Sharing the kinetic energy among the terms of the potential −1/r^(3/2) − 10/r + r²

In the continuum in three dimensions, H = −∇² + V(r) (ħ = 1, mass ½), with V(r) = −1/r^(3/2) − 10/r + r². Bound the lowest level E for ℓ = 1, ℓ = 3 and ℓ = 5 by splitting H into three one-term problems. Errors, in brackets, are relative to the kinetic energy.

Bounds are rounded outwards (lower ones down, upper ones up), and the scaled levels ε are rounded down. Errors come from the printed numbers.

Give each term a share x of T = −∇². The lowest level of a sum is at least the sum of the lowest levels, which by scaling are ε/x³ for −1/r^(3/2), 100ε/x for −10/r and √x ε for r². Each ε is the level for coefficients of unit size. It depends on λ, where the centrifugal term is (λ² − ¼)/r². For −1/r, ε = −1/(1 + 2λ)². For r², ε = 2 + 2λ. Validated node counts bound ε from below in the other cases. The best shares make ⟨T⟩ equal in the pieces' own ground states. Next, λ²/r² can have its own shares y, so that a piece's kinetic part is proportional to x(−d²/dr² − 1/(4r²)) + yλ²/r², and its own λ is λ√(y/x). The best y make the pieces agree on ⟨1/r²⟩ too. Moments are uncertified, as is a piece's slack, which is its energy in the true state minus its lowest level. Errors are measured from the middle of the true level's interval.

For ℓ = 1, λ = 1.5, and the true level has −7.28140 < E < −7.28139, ⟨T⟩ ≈ 10.5 and ⟨1/r²⟩ ≈ 3.48. With ε = −0.00265371, −0.0625 and 5, equal shares give −0.07 − 18.75 + 2.89, or E ≥ −16.0 (83%), and ⟨T⟩ ≈ 0.645, 56.3 and 4.33. Shares 0.166, 0.7761 and 0.0579 give −0.5801 − 8.0531 + 1.2031, or E ≥ −7.44 (1.5%), with ⟨T⟩ ≈ 10.5, 10.4 and 10.4, and ⟨1/r²⟩ ≈ 3.80, 3.46 and 2.77. With both kinds of share:
term | x | y | own λ | ε | level | ⟨1/r²⟩ | share of slack
−1/r^(3/2) | 0.088 | 0.189 | 2.1983 | −0.000386104 | −0.5666 | 3.46 | 8%
−10/r | 0.772 | 0.7742 | 1.5021 | −0.0623668 | −8.0786 | 3.48 | 15%
r² | 0.14 | 0.0368 | 0.76904 | 3.53808 | 1.3238 | 3.48 | 77%
This sums to E ≥ −7.322 (0.39%), so y removes 74% of the error. The radial function r exp(−½r/b) has ⟨H⟩ ≈ 0.25/b² − 0.138473/b^(3/2) − 2.5/b + 30b². At b = 0.154 that is 10.54141 − 2.29131 − 16.23377 + 0.71148, so E ≤ −7.2721 (0.089%).

For ℓ = 3, λ = 3.5, and the true level has 2.83107 < E < 2.83108, ⟨T⟩ ≈ 6.68 and ⟨1/r²⟩ ≈ 0.450. With ε = −0.000032362, −0.015625 and 9, equal shares give −0.001 − 4.688 + 5.196, or E ≥ 0.50 (35%), and ⟨T⟩ ≈ 0.00786, 14.1 and 7.79. Shares 0.0618, 0.4842 and 0.454 give −0.137 − 3.227 + 6.064, or E ≥ 2.70 (2.0%), with ⟨T⟩ ≈ 6.66, 6.66 and 6.68, and ⟨1/r²⟩ ≈ 0.494, 0.476 and 0.424. With both kinds of share:
term | x | y | own λ | ε | level | ⟨1/r²⟩
−1/r^(3/2) | 0.016 | 0.0688 | 7.2578 | −0.000000543135 | −0.13260 | 0.450
−10/r | 0.24 | 0.5292 | 5.1972 | −0.00770215 | −3.20923 | 0.452
r² | 0.744 | 0.402 | 2.5727 | 7.14546 | 6.16335 | 0.451
This sums to E ≥ 2.8215 (0.14%), so y removes 93% of the error. The radial function r³ exp(−½(r/b)^1.5) has ⟨H⟩ ≈ 1.823601/b² − 0.2/b^(3/2) − 3.34408/b + 11.29556b². At b = 0.522 that is 6.69251 − 0.53030 − 6.40628 + 3.07786, so E ≤ 2.8338 (0.041%).

For ℓ = 5, λ = 5.5, and the true level has 8.313886 < E < 8.313887, ⟨T⟩ ≈ 7.91 and ⟨1/r²⟩ ≈ 0.226. With ε = −0.00000262734, −1/144 and 13, equal shares give −0.00007 − 2.083 + 7.506, or E ≥ 5.42 (37%), and ⟨T⟩ ≈ 0.000638, 6.25 and 11.3. Shares 0.0316, 0.296 and 0.6724 give −0.0833 − 2.3461 + 10.6600, or E ≥ 8.230 (1.1%), with ⟨T⟩ ≈ 7.90, 7.93 and 7.93, and ⟨1/r²⟩ ≈ 0.246, 0.240 and 0.222. With both kinds of share:
term | x | y | own λ | ε | level | ⟨1/r²⟩
−1/r^(3/2) | 0.0059 | 0.0343 | 13.261 | −0.0000000165665 | −0.08066 | 0.227
−10/r | 0.11 | 0.321 | 9.3955 | −0.0025531 | −2.32100 | 0.227
r² | 0.8841 | 0.6447 | 4.6967 | 11.3933 | 10.71273 | 0.226
This sums to E ≥ 8.3110 (0.036%), so y removes 97% of the error. The radial function r⁵ exp(−½(r/b)^1.7) has ⟨H⟩ ≈ 3.82256148/b² − 0.18650726/b^(3/2) − 3.22225481/b + 11.095078b². At b = 0.695 that is 7.9137963 − 0.3218982 − 4.6363379 + 5.3592001, so E ≤ 8.31477 (0.011%).